The fourth electron miniband of a CdZnSe/ZnSe superlattice with seven layers in 21.8 nm

At zero in-plane momentum, an electron's envelope u(z) has H = −(d/dz) p (d/dz) + V, with p = (38.1/m) meV nm² for a relative mass m. These model layers repeat without end:

layer | material | d (nm) | V (meV) | m
1 | ZnSe | 2 | 250 | 0.16
2 | Cd0.3Zn0.7Se | 6 | 0 | 0.14
3 | ZnSe | 0.5 | 250 | 0.16
4 | Cd0.3Zn0.7Se | 6 | 0 | 0.14
5 | ZnSe | 1.5 | 250 | 0.16
6 | Cd0.3Zn0.7Se | 5 | 0 | 0.14
7 | Cd0.15Zn0.85Se | 0.8 | 120 | 0.15

Enclose miniband 4 for all Bloch vectors, in meV.

All bounds are rounded outwards (lower ones down, upper ones up). Widths, gaps and percentages come from the printed bounds.

A free (Neumann) cut lets u jump, so it can only lower the levels. A hard (Dirichlet) one forces u = 0, and can only raise them. Neither leaves any dependence on the Bloch vector. Cutting all seven interfaces leaves boxes with levels V + p(jπ/d)², from j = 0 if free and j = 1 if hard. Here p ≈ 238.125, 272.14, 238.125, 272.14, 238.125, 272.14, 254.0 and pπ²/d² ≈ 587.5, 74.61, 9401, 74.61, 1045, 107.4, 3917. Rounded outwards, the free levels start 0, 0, 0, 74, 74 and the hard ones 75, 75, 108, 299, 299.

Cutting through the middles of layers 1, 3 and 5 leaves three wells.

between layers | lowest free levels ≥ | lowest hard levels ≤
1 and 3 | 23.2, 115.0 | 52.7, 210.5, 472.4
3 and 5 | 22.0, 111.0, 286.0 | 54.9, 219.5
5 and 1 | 39.1, 150.0 | 54.5, 214.1

Sorted, these put miniband 4 in [111.0, 210.5] and miniband 5 above 115.0, which doesn't separate them.

Each level is certified by a count. A layer's solution with end values u and w gives ⟨H − E⟩ = a(u² + w²) − 2buw, where q = √(|E − V|/p), a = pq cot qd and b = pq/sin qd (hyperbolic if E < V). Adding these forms gives an exact Schur complement, a cyclic matrix in which neighbouring interfaces couple by −b (the last by +b if u is antiperiodic). So the levels below E number Σ ⌊qd/π⌋, over layers with E > V, plus that matrix's negative pivots (Wittrick–Williams).

By Floquet theory the bottom of miniband 4 is the fourth antiperiodic level. At E = 120.4, with p and q unrounded in the later columns:

layer | E − V | q | qd | a | b
1 | −129.6 | 0.7377 | 1.475 | 195.059 | 84.776
2 | 120.4 | 0.6651 | 3.991 | 159.253 | −241.097
3 | −129.6 | 0.7377 | 0.369 | 497.657 | 465.619
4 | 120.4 | 0.6651 | 3.991 | 159.253 | −241.097
5 | −129.6 | 0.7377 | 1.107 | 218.810 | 130.448
6 | 120.4 | 0.6651 | 3.326 | 971.993 | −988.704
7 | 0.4 | 0.0397 | 0.032 | 317.393 | 317.553

From the interface before layer 1, the diagonal is 512.452, 354.312, 656.910, 656.910, 378.063, 1190.803, 1289.386 and the corner entry 317.553. These rounded entries have pivots 512, 340, 486, 211, 102, 1025, 2.7, of the same signs as the exact ones, so the count is 3 + 0 = 3 and the bottom is above 120.4.

The top of miniband 4 is the fourth periodic level. At E = 126.1:

layer | E − V | q | qd | a | b
1 | −123.9 | 0.7213 | 1.443 | 192.08 | 85.98
2 | 126.1 | 0.6807 | 4.084 | 134.55 | −228.95
3 | −123.9 | 0.7213 | 0.361 | 496.72 | 466.08
4 | 126.1 | 0.6807 | 4.084 | 134.55 | −228.95
5 | −123.9 | 0.7213 | 1.082 | 216.35 | 131.54
6 | 126.1 | 0.6807 | 3.404 | 690.99 | −715.39
7 | 6.1 | 0.1550 | 0.124 | 315.87 | 318.31

From the interface before layer 1, the diagonal is 507.95, 326.63, 631.27, 631.27, 350.90, 907.34, 1006.86 and the corner entry −318.31. These rounded entries have pivots 508, 312, 463, 162, 28.1, 292, −29.9, of the same signs as the exact ones, so the count is 3 + 1 = 4 and the top is below 126.1.

Bisecting on the same count gives the levels for each choice of cut:

cut at | bottom ≥ | top ≤ | excess over the last row's width | time
every interface | 74 | 299 | 3947% | –
every barrier | 111.0 | 210.5 | 1690% | 0.5 s
middle of layer 1 only | 118.3 | 128.7 | 87% | 0.1 s on average
middle of layer 2 only | 55.9 | 145.4 | 1510% | –
middle of layer 3 only | 120.4 | 160.5 | 621% | –
middle of layer 4 only | 54.4 | 140.1 | 1441% | –
middle of layer 5 only | 116.7 | 131.8 | 172% | –
middle of layer 6 only | 56 | 158 | 1735% | –
middle of layer 7 only | 120.00 | 126.15 | 11% | –
no cut | 120.46 | 126.02 | – | 73 ms

The free cut in layer 5 loses about 3.8 at the bottom. Adding γu² just after it and subtracting γu² just before it changes nothing in the uncut crystal, but makes the bound 119.34 at γ = −44, 120.46 at γ = −88 and 99.29 at γ = −180 meV nm. These γ are chosen from the uncut crystal's edge state, as about half, once and twice its p(du/dz)/u ≈ −88.3 there.

With no cut, the bottom is also at most 120.47 and the top at least 126.01, so the width lies in [5.54, 5.56]. Miniband 3 ends in [53.95, 53.96], so the gap below lies in [66.50, 66.52]. Miniband 5 starts in [161.15, 161.16], so the gap above lies in [35.13, 35.15].